Four strictly correlated electrons in a row of two Gaussian dots

On a continuous line, the density ρ is a sum of normalized peaks, with weights 2 for exp(−x²) and 2 for exp(−0.5(x − 4)²). Pairs at distance d repel with w = 1/d − 1/√(d² + 16). V is the least mean repulsion of any plan, a joint distribution of the four positions with density ρ.

Bounds on the repulsion are rounded outwards (lower ones down, upper ones up), but the terms of a sum to the nearest. Gaps come from the printed numbers.

Let N(x) be the mean number to the left of x. For falling, convex w, Seidl's plan is optimal (Colombo, De Pascale and Di Marino): draw t uniformly from (0, 1), and put the electrons where N(x) = t, t + 1, t + 2 and t + 3. It keeps the count in every interval as steady as whole numbers allow. Here the electrons' territories meet at x = 0.00, 1.66 and 4.00.

To bound its energy, cut t into K equal slices. Since w is convex, a pair's mean repulsion in a slice is at least w at its mean distance (Jensen), and at most the chord of w there, drawn across all distances that the positions' ranges allow (w at the least, if they are unbounded). For K = 5, with the chords from unrounded positions:
t | ranges of the positions | mean positions | repulsion ≥ | ≤
0 to 0.2 | −∞ to −0.91, 0.00 to 0.18, 1.66 to 2.72, 4.00 to 4.25 | −1.24, 0.09, 2.30, 4.13 | 0.515 + 0.095 + 0.037 + 0.234 + 0.072 + 0.319 ≥ 1.27 | 1.83
0.2 to 0.4 | −0.91 to −0.60, 0.18 to 0.37, 2.72 to 3.16, 4.25 to 4.52 | −0.74, 0.27, 2.96, 4.39 | 0.748 + 0.087 + 0.041 + 0.164 + 0.069 + 0.464 ≥ 1.57 | 1.69
0.4 to 0.6 | −0.60 to −0.37, 0.37 to 0.59, 3.16 to 3.48, 4.52 to 4.84 | −0.48, 0.48, 3.32, 4.68 | 0.799 + 0.082 + 0.041 + 0.148 + 0.066 + 0.499 ≥ 1.63 | 1.75
0.6 to 0.8 | −0.37 to −0.18, 0.59 to 0.90, 3.48 to 3.75, 4.84 to 5.28 | −0.27, 0.74, 3.61, 5.04 | 0.748 + 0.078 + 0.038 + 0.145 + 0.062 + 0.464 ≥ 1.53 | 1.65
0.8 to 1 | −0.18 to 0.00, 0.90 to 1.66, 3.75 to 4.00, 5.28 to ∞ | −0.09, 1.19, 3.87, 5.75 | 0.543 + 0.075 + 0.030 + 0.165 + 0.054 + 0.306 ≥ 1.17 | 1.58

Averaging over the slices, with the last upper bound standing for V in gap/V:
K | V ≥ | V ≤ | gap/V | time
1 | 1.40 | no bound | – | 0.01 s
2 | 1.40 | 3.15 | 121% | 0.01 s
5 | 1.434 | 1.700 | 18% | 0.02 s
20 | 1.4501 | 1.4718 | 1.5% | 0.1 s
100 | 1.45156 | 1.45318 | 0.11% | 0.4 s
500 | 1.451677 | 1.451840 | 0.011% | 2 s

The dual certificate is the Kantorovich potential u, whose slope at x is the leftward force from the other electrons when one is at x. With u(−∞) = 0, uncertified and from unrounded positions:
x | ρ | N(x) | the others | u′ | u
−1.5 | 0.12 | 0.034 | 0.0, 1.9, 4.0 | 0.48 | 0.58
−1 | 0.42 | 0.157 | 0.1, 2.6, 4.2 | 0.83 | 0.90
−0.5 | 0.88 | 0.480 | 0.5, 3.3, 4.6 | 1.15 | 1.41
0 | 1.1 | 1.000 | −2.8, 1.7, 4.0 | 0.28 | 1.88
0.5 | 0.88 | 1.521 | −0.5, 3.4, 4.7 | −0.95 | 1.53
1 | 0.42 | 1.845 | −0.1, 3.8, 5.4 | −0.62 | 1.12
1.5 | 0.15 | 1.979 | 0.0, 4.0, 6.3 | −0.25 | 0.91
2 | 0.13 | 2.041 | −1.4, 0.0, 4.1 | −0.08 | 0.83
2.5 | 0.26 | 2.133 | −1.1, 0.1, 4.2 | 0.13 | 0.84
3 | 0.48 | 2.317 | −0.7, 0.3, 4.4 | 0.32 | 0.95
3.5 | 0.70 | 2.617 | −0.4, 0.6, 4.9 | 0.37 | 1.14
4.5 | 0.70 | 3.383 | −0.6, 0.4, 3.1 | −0.57 | 1.03
5 | 0.48 | 3.683 | −0.3, 0.7, 3.6 | −0.54 | 0.75
5.5 | 0.26 | 3.866 | −0.1, 1.1, 3.8 | −0.38 | 0.52
6 | 0.11 | 3.954 | 0.0, 1.4, 3.9 | −0.25 | 0.36
6.5 | 0.035 | 3.988 | 0.0, 1.6, 4.0 | −0.16 | 0.26

Moving the peaks, with their shapes fixed (K = 200):
centres | V ≥ | V ≤
0, 2 | 2.67574 | 2.67647
0, 3 | 1.81260 | 1.81323
0, 6 | 1.21382 | 1.21450
0, 8 | 1.14428 | 1.14507